Proving Temple's hypothesis for ¹Σ⁺, ³Σ⁺ and ³Π in LiH₂³⁺ (line, R = 2.5 bohr)

Two electrons move in the continuum around fixed nuclei: Li, H(1) and H(2) lie on a line in that order, with spacing R, where R = 2.5. In atomic units Ĥ = h₁ + h₂ + 1/r₁₂, with h = −∇²/2 − 3/r_Li − 1/r_H(1) − 1/r_H(2). Energies omit the nuclear repulsion, 1/2.5 + 3/2.5 + 3/5 = 2.2. The point group is C∞v, of whose rotations about the z axis only multiples of 45° are used to sort the states. In each of the sectors ¹Σ⁺ (totally symmetric), ³Σ⁺ and ³Π (transforming like x), the levels are E₀ ≤ E₁ ≤ …, with each multiplet counted once. How much repulsion must a bound on E₁ keep for Temple's inequality to bound E₀?

Bounds are rounded outwards (lower ones and ρ down, upper ones up). Gaps and widths come from the printed numbers, and the gaps are rounded up.

For a normalized ψ of K symmetrized correlated Gaussians, λ = ⟨Ĥ⟩ is an upper bound and r = (Ĥ − λ)ψ is the residual. If λ < ρ ≤ E₁, then (Ĥ − E₀)(Ĥ − ρ) ≥ 0, which gives Temple's E₀ ≥ λ − ‖r‖²/(ρ − λ). Even with half its kinetic energy, h is certified to stay above −10.9. So with T the electrons' kinetic energy and any s > 0, Ĥ + c ≥ (T + s)/2 for c = 21.8 + s/2. Dividing the product by Ĥ + c discounts the residual's short wavelengths, and gives the weighted bound E₀ ≥ λ − μ(ρ + c)/(ρ − λ) for a certified μ ≥ 2⟨r|(T + s)⁻¹|r⟩. Both norms are rounded up far enough to cover the rounding of λ.

The states of h below −0.537 are counted by the eigenvalues above 1 of its Birman–Schwinger kernel. Expanding that in 1950 Sturmians, with a bound on the rest, shows that eigenvalue number 34 is at most 0.984, so there are only 33: 11×σ + 7×π + 3×δ + φ. Gaussian orbitals |i⟩ approximate those, and 5×σ + 2×π more, marked °, allow for correlation. Bounds on their residuals prove h ≥ Σ eᵢ|i⟩⟨i| − 0.537(1 − P), where P projects on all 42. These are the main ones used below, with their radius about the centre of charge, their mean inverse distance from each kind of centre (which shows where they sit) and their e:

orbital | √⟨r²⟩ | ⟨1/r_Li⟩ | ⟨1/r_H(1)⟩ | ⟨1/r_H(2)⟩ | e
1σ | 1.60 | 3.00 | 0.40 | 0.20 | −5.109
2σ | 1.50 | 0.57 | 1.01 | 0.34 | −2.141
1π | 2.15 | 0.76 | 0.40 | 0.21 | −1.702
3σ | 2.75 | 0.46 | 0.57 | 0.69 | −1.596
4σ | 2.9 | 0.78 | 0.30 | 0.18 | −1.577
5σ | 3.1 | 0.42 | 0.67 | 0.71 | −1.292
2π | 2.8 | 0.39 | 0.47 | 0.31 | −1.168
6σ | 3.4 | 0.36 | 0.38 | 0.32 | −1.023
3π | 4.2 | 0.36 | 0.27 | 0.18 | −0.894
4π | 4.0 | 0.30 | 0.32 | 0.35 | −0.829
5π | 5.1 | 0.25 | 0.28 | 0.21 | −0.687
11σ | 6.0 | 0.22 | 0.22 | 0.25 | −0.602
7π | 5.4 | 0.23 | 0.23 | 0.25 | −0.554
8π° | 2.6 | 1.40 | 0.38 | 0.20 | −0.289
16σ° | 2.4 | 2.29 | 0.66 | 0.35 | 0.195

Without repulsion a configuration has its bare energy, the sum of its e. A state with an electron outside P is only known to lie above −5.109 − 0.537 = −5.646, a ceiling on every bound from these orbitals. Bazley's projection restores part of the repulsion: by Cauchy–Schwarz, 1/r₁₂ is at least the operator that is (Q r₁₂ Q)⁻¹ on a set Q of configurations and 0 elsewhere, so that replacement lowers every level. A bound is set either by an eigenvalue of the matrix inside Q or by something left outside. Q starts from the lowest two configurations. Each later step adds the lowest one outside if that holds the bound down, and otherwise the one that gains most at that step. The first few give a certificate: with their bare energies D on a diagonal and a rounded matrix M ≥ Q r₁₂ Q, completing squares in D + M⁻¹ − x leaves as many negative ones as there are eigenvalues below x. That is done with the exact M⁻¹ and shown rounded, without terms under 0.0005, and rounding M and x can leave it a little below the table's row for the same configurations. The conclusions use each table's last row, and not these short certificates. Each table also shows how far below λ the two bounds on E₀ fall with that ρ, rounded up.

¹Σ⁺ has 16·17/2 (σ⊗σ) + 9·10/2 (π⊗π) + 3·4/2 (δ⊗δ) + 1·2/2 (φ⊗φ) = 188 configurations. With K = 128 (8.3 s), λ = −8.48447445, ‖r‖² = 0.380, s = 5, c = 24.3 and μ = 8.23×10⁻⁷.

added to Q | its bare energy | ρ set by | ρ | ρ − λ | Temple gap | weighted gap
nothing |  | 1σ 2σ | −7.250 | 1.23447445 | 0.308 | 0.00001137
(1σ)² | −5.109 − 5.109 = −10.218 | 1σ 2σ | −7.250 | 1.23447445 | 0.308 | 0.00001137
1σ 2σ | −5.109 − 2.141 = −7.250 | Q's matrix | −6.803 | 1.68147445 | 0.226 | 0.00000857
1σ 3σ | −5.109 − 1.596 = −6.705 | Q's matrix | −6.795 | 1.68947445 | 0.225 | 0.00000853
1σ 6σ | −5.109 − 1.023 = −6.132 | Q's matrix | −6.791 | 1.69347445 | 0.225 | 0.00000851
1σ 16σ° | −5.109 + 0.195 = −4.914 | Q's matrix | −6.788 | 1.69647445 | 0.224 | 0.00000850
1σ 11σ | −5.109 − 0.602 = −5.711 | Q's matrix | −6.787 | 1.69747445 | 0.224 | 0.00000850
all 188 |  | Q's matrix | −6.772 | 1.71247445 | 0.222 | 0.00000843

Dropping the repulsion already gives ρ > λ. For the first three, with x = −6.796:

rows of M | rows of M⁻¹, to four decimals | diagonal of D + M⁻¹ − x
0.730  −0.110  −0.055 | 1.3848  0.0798  0.0391 | −2.0372
−0.110  2.262  −0.722 | 0.0798  0.4786  0.1023 | 0.0246
−0.055  −0.722  3.422 | 0.0391  0.1023  0.3144 | 0.4054

The quadratic form is about −2.037(v₁ − 0.039v₂ − 0.019v₃)² + 0.406(v₃ + 0.256v₂)² + 0.0012v₂². Outside Q nothing is below 1σ 4σ at −6.686, so E₁ ≥ −6.796, against the table's −6.795.

³Σ⁺ has 16·15/2 (σ⊗σ) + 9·8/2 (π⊗π) + 3·2/2 (δ⊗δ) = 159 configurations. With K = 256 (30 s), λ = −6.779931, ‖r‖² = 0.309, s = 5, c = 24.3 and μ = 2.60×10⁻⁶.

added to Q | its bare energy | ρ set by | ρ | ρ − λ | Temple gap | weighted gap
nothing |  | 1σ 3σ | −6.705 | 0.074931 | 4.13 | 0.000611
1σ 2σ | −5.109 − 2.141 = −7.250 | 1σ 3σ | −6.705 | 0.074931 | 4.13 | 0.000611
1σ 3σ | −5.109 − 1.596 = −6.705 | 1σ 4σ | −6.686 | 0.093931 | 3.29 | 0.000488
1σ 4σ | −5.109 − 1.577 = −6.686 | 1σ 5σ | −6.401 | 0.378931 | 0.816 | 0.000123
1σ 5σ | −5.109 − 1.292 = −6.401 | Q's matrix | −6.386 | 0.393931 | 0.785 | 0.000119
1σ 6σ | −5.109 − 1.023 = −6.132 | Q's matrix | −6.383 | 0.396931 | 0.779 | 0.000118
1σ 16σ° | −5.109 + 0.195 = −4.914 | Q's matrix | −6.382 | 0.397931 | 0.777 | 0.000118
all 159 |  | Q's matrix | −6.374 | 0.405931 | 0.762 | 0.000115

Dropping the repulsion already gives ρ > λ. For the first three, with x = −6.384:

rows of M | rows of M⁻¹, to four decimals | diagonal of D + M⁻¹ − x
2.299  −0.686  0.012 | 0.4626  0.0926  0.0108 | −0.4034
−0.686  3.459  −0.289 | 0.0926  0.3113  0.0454 | −0.0097
0.012  −0.289  1.957 | 0.0108  0.0454  0.5176 | 0.2156

The quadratic form is about −0.403(v₁ − 0.230v₂ − 0.027v₃)² + 0.216(v₃ + 0.222v₂)² + 0.0009v₂². Outside Q nothing is below 1σ 5σ at −6.401, so E₁ ≥ −6.401.

³Π has 16·9 (σ⊗π) + 9·3 (π⊗δ) + 3·1 (δ⊗φ) = 174 configurations. With K = 256 (37 s), λ = −6.199707, ‖r‖² = 0.424, s = 5, c = 24.3 and μ = 7.35×10⁻⁶. This ψ also reaches ³Φ, which Bazley's bound puts above −5.646.

added to Q | its bare energy | ρ set by | ρ | ρ − λ | Temple gap | weighted gap
nothing |  | 1σ 2π | −6.277 | −0.077293 | no bound | no bound
1σ 1π | −5.109 − 1.702 = −6.811 | Q's matrix | −6.248 | −0.048293 | no bound | no bound
1σ 2π | −5.109 − 1.168 = −6.277 | 1σ 3π | −6.003 | 0.196707 | 2.16 | 0.000684
1σ 3π | −5.109 − 0.894 = −6.003 | Q's matrix | −5.947 | 0.252707 | 1.68 | 0.000534
1σ 8π° | −5.109 − 0.289 = −5.398 | Q's matrix | −5.942 | 0.257707 | 1.65 | 0.000524
1σ 5π | −5.109 − 0.687 = −5.796 | Q's matrix | −5.939 | 0.260707 | 1.63 | 0.000518
1σ 7π | −5.109 − 0.554 = −5.663 | 1σ 4π | −5.938 | 0.261707 | 1.63 | 0.000516
all 174 |  | Q's matrix | −5.933 | 0.266707 | 1.59 | 0.000507

In this order it takes two configurations to lift ρ above λ. For the first three, with x = −5.948:

rows of M | rows of M⁻¹, to four decimals | diagonal of D + M⁻¹ − x
1.775  −0.384  0.395 | 0.5897  0.0623  −0.0576 | −0.2733
−0.384  3.263  −0.403 | 0.0623  0.3173  0.0286 | −0.0117
0.395  −0.403  3.606 | −0.0576  0.0286  0.2868 | 0.2318

The quadratic form is about −0.273(v₁ − 0.228v₂ + 0.211v₃)² + 0.244(v₃ + 0.064v₂)² + 0.0015v₂². Outside Q nothing is below 1σ 4π at −5.938, so E₁ ≥ −5.948, against the table's −5.947.

Below, E₀ is enclosed by λ and the smallest gap. Separate Ritz calculations bound E₁ from above. The width of E₀'s enclosure is given relative to the ionization energy (the ion's ground energy, from a separate trial function, less this level's upper bound: −5.101 + 8.484 = 3.383 for ¹Σ⁺, −5.101 + 6.779 = 1.678 for ³Σ⁺, −5.101 + 6.199 = 1.098 for ³Π).

sector | leading configurations of E₀ → E₁ (uncertified) | E₀ | width | E₁ | E₁ − E₀
¹Σ⁺ | (1σ)² (96%) → 1σ 2σ (87%) | [−8.48448288, −8.48447445] | 0.00025% | [−6.772, −6.755] | [1.712, 1.730]
³Σ⁺ | 1σ 2σ (92%) → 1σ 3σ (72%) | [−6.780046, −6.779931] | 0.0069% | [−6.374, −6.356] | [0.405, 0.425]
³Π | 1σ 1π (86%) → 1σ 2π (77%) | [−6.200214, −6.199707] | 0.046% | [−5.933, −5.915] | [0.266, 0.286]

The second Ritz value of ψ's Gaussians, −6.727 in ¹Σ⁺, is above E₁ and would be a false ρ. The lowest triplet is ³Σ⁺, as the same methods give ³Π ≥ −6.200214, ³Δ ≥ −5.764 and at least −5.646 in every other sector.